Order of two Bloch levels at X in a face-centred cubic lattice with space group Fd3̄m

A particle in the infinite continuum has H = −∇² + V, with

V = −0.5 C₁ − 0.05 C₂
C₁ = sin(x + y) sin z + cos(x − y) cos z
C₂ = cos(3x + y + z) + cos(3x + y − z) + cos(3x − y + z) − cos(3x − y − z) + cyclic

Lengths are in units of a/2π and energies of (2πħ/a)²/2m, for a cube of side a. Reciprocal vectors G = (h, j, l) have integer entries that are all even or all odd, and |G|² = h² + j² + l².

At Bloch vector k = (1, 0, 0), sector A is even under (x, y, z) → (−x, y + π/2, z + π/2) and (x, −z + π/2, −y + π/2), and odd under (x, z, y). Sector B is even under (x, −z + π/2, −y + π/2), and odd under (−x + π/2, −z + π/2, y). Bound their lowest levels, E_A and E_B, and Δ = E_B − E_A. “+ cyclic” adds the two images, under x → y → z → x, of all the terms before it in its sum.

Bounds are rounded outwards (lower ones down, upper ones up). Percentages, and bounds on Δ for this V, come from the printed numbers.

Term by term V ≥ −(0.5×2 + 0.05×12) = −1.6, and subdividing the cell proves V ≥ v = −0.801.

Sector A has symmetrized waves of kinetic energy 2, 5, 6, …, of which 19 are needed.

function | kinetic energy t | mean square
f₁ = sin(y − z) | 2 | 1/2
f₂ = sin x cos 2y − sin x cos 2z | 5 | 1/2
f₃ = cos 2x sin(y − z) | 6 | 1/4
f₄ = cos x sin(2y − 2z) | 9 | 1/4
f₅ = sin(3y + z) − sin(y + 3z) | 10 | 1
f₆ = sin 3x cos 2y − sin 3x cos 2z | 13 | 1/2
f₇ = cos 2x sin(3y + z) − cos 2x sin(y + 3z) | 14 | 1/2
f₈ = sin 2x cos(3y − z) − sin 2x cos(y − 3z) | 14 | 1/2
f₉ = cos 3x sin(2y − 2z) | 17 | 1/4
f₁₀ = cos x sin 4y − cos x sin 4z | 17 | 1/2
f₁₁ = cos 4x sin(y − z) | 18 | 1/4
f₁₂ = sin(3y − 3z) | 18 | 1/2
f₁₃ = sin x cos(4y − 2z) − sin x cos(2y − 4z) | 21 | 1/2
f₁₄ = cos 2x sin(3y − 3z) | 22 | 1/4
f₁₅ = cos 4x sin(3y + z) − cos 4x sin(y + 3z) | 26 | 1/2
f₁₆ = sin 4x cos(3y − z) − sin 4x cos(y − 3z) | 26 | 1/2
f₁₇ = sin(5y − z) + sin(y − 5z) | 26 | 1
f₁₈ = sin 2x cos(5y + z) − sin 2x cos(y + 5z) | 30 | 1/2
f₁₉ = cos 2x sin(5y − z) + cos 2x sin(y − 5z) | 30 | 1/2

C₁f₁ = −(1/2) f₂ + (1/2) f₄
C₂f₁ = −f₂ + f₆ + f₉ + f₁₀ + f₁₃
Vf₁ = 0.3 f₂ − 0.25 f₄ − 0.05 f₆ − 0.05 f₉ − 0.05 f₁₀ − 0.05 f₁₃
C₁f₂ = −(1/2) f₁ + (1/2) f₃ + (1/4) f₅ − (1/4) f₇ + (1/4) f₈
C₂f₂ = −f₁ + 2 f₃ + (1/2) f₅ − f₇ − f₈ − f₁₁ + f₁₂ − f₁₄ + (1/2) f₁₅ + (1/2) f₁₆ − (1/2) f₁₇ + (1/2) f₁₈ + (1/2) f₁₉
Vf₂ = 0.3 f₁ − 0.35 f₃ − 0.15 f₅ + 0.175 f₇ − 0.075 f₈ + 0.05 f₁₁ − 0.05 f₁₂ + 0.05 f₁₄ − 0.025 f₁₅ − 0.025 f₁₆ + 0.025 f₁₇ − 0.025 f₁₈ − 0.025 f₁₉

So f₁ has energy θ = 2, and squared couplings (after normalization) w₂ = 0.3² = 0.09, w₄ = 0.25²/2 = 0.03125, w₆ = 0.05² = 0.0025, w₉ = 0.05²/2 = 0.00125, w₁₀ = 0.05² = 0.0025 and w₁₃ = 0.05² = 0.0025. Orthogonal to f₁ and f₂, H ≥ t + v ≥ 6 − 0.801 = 5.199. So E = 1.9644 is a lower bound if the Schur complement of H − E on f₁ and f₂ is nonnegative. Each other function lowers that by at most the product of its couplings over t + v − E, which leaves 1/2 × [[a, b], [b, c]], with
a = 0.0356 − 0.03125/6.2346 − 0.0025/10.2346 − 0.00375/14.2346 − 0.0025/18.2346 ≥ 0.02994
c = 3.0356 − 0.06125/3.2346 − 0.045/7.2346 − 0.03625/11.2346 − 0.00375/15.2346 − 0.00125/19.2346 − 0.0025/23.2346 − 0.00125/27.2346 ≥ 3.00675
b = 0.3
As a > 0 and ac ≥ b², E_A ≥ 1.9644. From above, f₁ + u f₂ has energy (2 + 0.6 u + 5 u²)/(1 + u²), and u = −0.099 gives E_A ≤ 1.9703.

Sector B starts at t = 1, 2, 5, …, of which 17 are needed.

function | t | mean square
g₁ = cos x − sin x | 1 | 1
g₂ = sin(y + z) − cos(y − z) | 2 | 1
g₃ = cos x sin 2y − sin x sin 2y + cos x sin 2z − sin x sin 2z | 5 | 1
g₄ = sin 2x sin(y + z) − sin 2x cos(y − z) | 6 | 1/2
g₅ = cos 2x sin(y + z) + cos 2x cos(y − z) | 6 | 1/2
g₆ = cos 3x + sin 3x | 9 | 1
g₇ = cos x cos(2y + 2z) + sin x cos(2y − 2z) | 9 | 1/2
g₈ = sin x cos(2y + 2z) + cos x cos(2y − 2z) | 9 | 1/2
g₉ = cos(3y + z) + sin(3y − z) + cos(y + 3z) − sin(y − 3z) | 10 | 2
g₁₀ = cos 3x sin 2y + sin 3x sin 2y + cos 3x sin 2z + sin 3x sin 2z | 13 | 1
g₁₁ = [cos(3y + z) − sin(3y − z) + cos(y + 3z) + sin(y − 3z)] cos 2x | 14 | 1
g₁₂ = [cos(3y + z) + sin(3y − z) + cos(y + 3z) − sin(y − 3z)] sin 2x | 14 | 1
g₁₃ = sin 3x cos(2y + 2z) − cos 3x cos(2y − 2z) | 17 | 1/2
g₁₄ = cos x cos 4y − sin x cos 4y + cos x cos 4z − sin x cos 4z | 17 | 1
g₁₅ = sin 4x sin(y + z) + sin 4x cos(y − z) | 18 | 1/2
g₁₆ = cos 4x sin(y + z) − cos 4x cos(y − z) | 18 | 1/2
g₁₇ = cos x sin(4y + 2z) + sin x sin(4y − 2z) + cos x sin(2y + 4z) − sin x sin(2y − 4z) | 21 | 1

C₁g₁ = −(1/2) g₂ + (1/2) g₄ + (1/2) g₅
C₂g₁ = −g₄ + g₅ + g₉ + g₁₁ − g₁₂ − g₁₅ − g₁₆
Vg₁ = 0.25 g₂ − 0.2 g₄ − 0.3 g₅ − 0.05 g₉ − 0.05 g₁₁ + 0.05 g₁₂ + 0.05 g₁₅ + 0.05 g₁₆
C₁g₂ = −(1/2) g₁ + (1/2) g₃ − (1/2) g₈
C₂g₂ = −g₃ − g₆ − 2 g₇ + g₁₀ + g₁₃ − g₁₄ + g₁₇
Vg₂ = 0.25 g₁ − 0.2 g₃ + 0.05 g₆ + 0.1 g₇ + 0.25 g₈ − 0.05 g₁₀ − 0.05 g₁₃ + 0.05 g₁₄ − 0.05 g₁₇

Here θ = 1, and w₂ = 0.25² = 0.0625, w₄ = 0.2²/2 = 0.02, w₅ = 0.3²/2 = 0.045, w₉ = 0.05²×2 = 0.005, w₁₁ = 0.05² = 0.0025, w₁₂ = 0.05² = 0.0025, w₁₅ = 0.05²/2 = 0.00125 and w₁₆ = 0.05²/2 = 0.00125. Keeping g₁ and g₂, with E = 0.924 below 5 − 0.801:
a = 0.076 − 0.065/4.275 − 0.005/8.275 − 0.005/12.275 − 0.0025/16.275 ≥ 0.0596
c = 1.076 − 0.04/3.275 − 0.03875/7.275 − 0.0025/11.275 − 0.00375/15.275 − 0.0025/19.275 ≥ 1.0578
b = 0.25
As a > 0 and ac ≥ b², E_B ≥ 0.924. From above, g₁ + u g₂ has energy (1 + 0.5 u + 2 u²)/(1 + u²), and u = −0.24 gives E_B ≤ 0.941.

So far −1.0463 ≤ Δ ≤ −1.0234, which already puts B lower. Now let P project on a sector's n functions of least kinetic energy, listed above or not. Ritz's upper bound ignores the rest. Schur's lower bound keeps the couplings to them, but lowers V to −0.801 among them. Aronszajn's lowers W = V + 0.801 ≥ 0 to WP(PWP)⁻¹PW, and also bounds the second level, which Temple's inequality needs.

sector | n | Ritz (upper) | Schur | Aronszajn | Temple | (upper − best lower)/splitting | time
A | 1 | 2.000 | 1.954 | 1.956 | 1.944 | 4.2% | 5 ms
A | 3 | 1.9702 | 1.9644 | 1.9645 | 1.9566 | 0.55% | 4 ms
A | 8 | 1.96547 | 1.96506 | 1.96507 | 1.96338 | 0.039% | 5 ms
A | 19 | 1.96508764 | 1.96508723 | 1.96508723 | 1.96508385 | 3.9×10⁻⁵% | 6 ms
B | 1 | 1.00 | 0.81 | 0.84 | 0.66 | 15% | 5 ms
B | 3 | 0.941 | 0.924 | 0.925 | 0.871 | 1.5% | 4 ms
B | 8 | 0.9282 | 0.9269 | 0.9269 | 0.9170 | 0.13% | 5 ms
B | 18 | 0.9270600 | 0.9270537 | 0.9270537 | 0.9269482 | 0.00061% | 6 ms

Hence −1.03803394 ≤ Δ ≤ −1.03802723, and B is lower. Among all the levels at this k (uncertified), E_A is shared by bands 3 and 4 and E_B is shared by bands 1 and 2.

First-order perturbation theory gives Δ = −1. Second order gives 2 − 0.09/3 − 0.03125/7 − 0.0025/11 − 0.00375/15 − 0.0025/19 ≈ 1.96493 for A, which is provably too low, by about 0.015% of |Δ|. For B it gives 1 − 0.0625/1 − 0.065/5 − 0.005/9 − 0.005/13 − 0.0025/17 ≈ 0.92341, which is provably too low, by about 0.35% of |Δ|.

With λV in place of V, the two unrounded second-order sums predict Δ ≈ −1 − 0.04151 λ².

λ | predicted | certified Δ
−1 | −1.04 | [−1.04, −1.03]
0.25 | −1.00 | [−1.01, −1.00]
0.5 | −1.01 | [−1.02, −1.01]
1 | −1.04 | [−1.04, −1.03]
2 | −1.17 | [−1.13, −1.12]
4 | −1.66 | [−1.30, −1.29]